Enclosing the natural occupation numbers of cyanogen iodide

Cyanogen iodide, ICN, is linear, in the order I–C–N along z. It has I–C = 2.01 Å and C–N = 1.16 Å. Ĥ is the Coulomb Hamiltonian of 10 electrons (28 more are frozen) in 8 orbitals: 9σ² 3π⁴ 4π⁴ of Hartree–Fock (RHF) in def2-TZVP (whose core potential replaces a further 28 electrons, not counted in the labels), and the span of their 3 most occupied MP2 natural virtuals. Its rounded integrals define a finite-basis problem, not the continuum one. Energies are in mEh, with totals counted from E(RHF) = −388.981 Eh. The Fock levels are 9σ −563, 3π −521, 4π −413, 5π 296 and 10σ 703. Percentages are uncertified weights of vectors in excitations i → a of the RHF determinant (only the largest are listed).

ψ is the lowest of 326 ¹A₁ states (in C₂v), and n₁ ≥ … ≥ n₈ are the eigenvalues of its spin-summed one-electron density matrix. Given sharp floors L under its energy and β under the next level, bound them from the energies E and occupations of trial states φ: configuration interaction truncated by excitation rank. Bounds are rounded outwards. Widths are taken from the printed bounds; other table entries, intermediate steps and diagnostics use unrounded values.

As an exception, sums of occupations come from their rounded bounds. The margin (±) from Weyl's inequality is rounded up.

The second ¹A₁ level (49% 4π → 5π), rounded down, is β = 305. A verified Cholesky factorization of Ĥ − β plus a rank-one term proves that only ψ lies below it (this step needs the whole matrix, and is not timed below). A converged Temple bound gives L ≈ −97.801. By Eckart, the angle between φ and ψ has sin²θ ≤ (E − L)/(β − L). Half of any orbital's occupation is a probability, sin²α, and no measurement separates two states by more than their angle, so α moves by at most θ. By min–max this holds for each n_k.

CISD lies 5.5419 above L, so θ ≤ arcsin √(5.5419/402.801) ≈ 0.1176. Its n₆ = 0.0504 has α = 0.1594, so ψ's lies between 2 sin²(0.1594 − θ) and 2 sin²(0.1594 + θ), in [0.003, 0.150]. Its n₅ = 1.9511 has α = 1.4138, so ψ's lies between 2 sin²(1.4138 − θ) and 2 sin²(1.4138 + θ), in [1.853, 1.997]. Weyl's inequality with the trace distance gives only n₆ = 0.0504 ± 0.235, which does not even prove it positive. The last column divides by the uncertified true n₆ = 0.0597.
φ | dimension | ms to find φ | E − L | θ ≤ | true θ (uncertified) | n₅ of φ | of ψ | n₆ of φ | of ψ | width/n₆
RHF | 1 | <0.1 | 97.8 | 0.516 | 0.25 | 2 | [1.514, 2] | 0 | [0, 0.486] | 8.1
CISD | 43 | 0.2 | 5.54 | 0.118 | 0.050 | 1.9511 | [1.853, 1.997] | 0.0504 | [0.003, 0.150] | 2.5
CISDT | 127 | 0.6 | 5.39 | 0.116 | 0.049 | 1.9510 | [1.854, 1.997] | 0.0506 | [0.003, 0.149] | 2.4
CISDTQ | 249 | 2 | 0.0589 | 0.0121 | 0.0041 | 1.9421 | [1.933, 1.950] | 0.0596 | [0.051, 0.069] | 0.30
CISDTQ5 | 308 | 3 | 0.0516 | 0.0114 | 0.0038 | 1.9421 | [1.934, 1.950] | 0.0596 | [0.052, 0.068] | 0.27

With CISDTQ5's θ ≤ 0.0114:
occupation | φ's natural orbital | in φ | α | in ψ
n₁, n₂ | 74% 4π | 1.9995 | 1.5552 | [1.9985, 2]
n₃ | 100% 9σ | 1.9855 | 1.4857 | [1.9814, 1.9892]
n₄, n₅ | 74% 3π | 1.9421 | 1.3998 | [1.934, 1.950]
n₆, n₇ | 100% 5π | 0.0596 | 0.1735 | [0.052, 0.068]
n₈ | 100% 10σ | 0.0120 | 0.0776 | [0.0087, 0.0158]

The weak occupations, from n₆ on, add up to [0.112, 0.152], while 10 less the others gives [0.110, 0.154]. Between 0.02 and 1.98, a common rule for choosing active orbitals, lie n₄ to n₇, and provably no others. Lowering L by 0.1 would widen n₆ to [0.047, 0.074], by 1 to [0.029, 0.100] and by 10 to [0.0005, 0.2103].

Varying I–C, with new orbitals, CISDTQ5 gives:
I–C | E − L | β − L | θ ≤ | n₅ of φ | of ψ | n₆ of φ | of ψ
1.70 Å | 0.0641 | 370 | 0.0132 | 1.9431 (3π) | [1.933, 1.952] | 0.0604 (5π) | [0.051, 0.070]
2.01 Å | 0.0516 | 403 | 0.0114 | 1.9421 (3π) | [1.934, 1.950] | 0.0596 (5π) | [0.052, 0.068]
2.40 Å | 0.0299 | 363 | 0.00908 | 1.9403 (3π) | [1.933, 1.947] | 0.0612 (5π) | [0.055, 0.068]
2.70 Å | 0.0813 | 243 | 0.0183 | 1.9393 (9σ) | [1.926, 1.952] | 0.0655 (10σ) | [0.053, 0.080]
3.20 Å | 0.299 | 135 | 0.0472 | 1.7792 (9σ) | [1.716, 1.835] | 0.2252 (10σ) | [0.169, 0.289]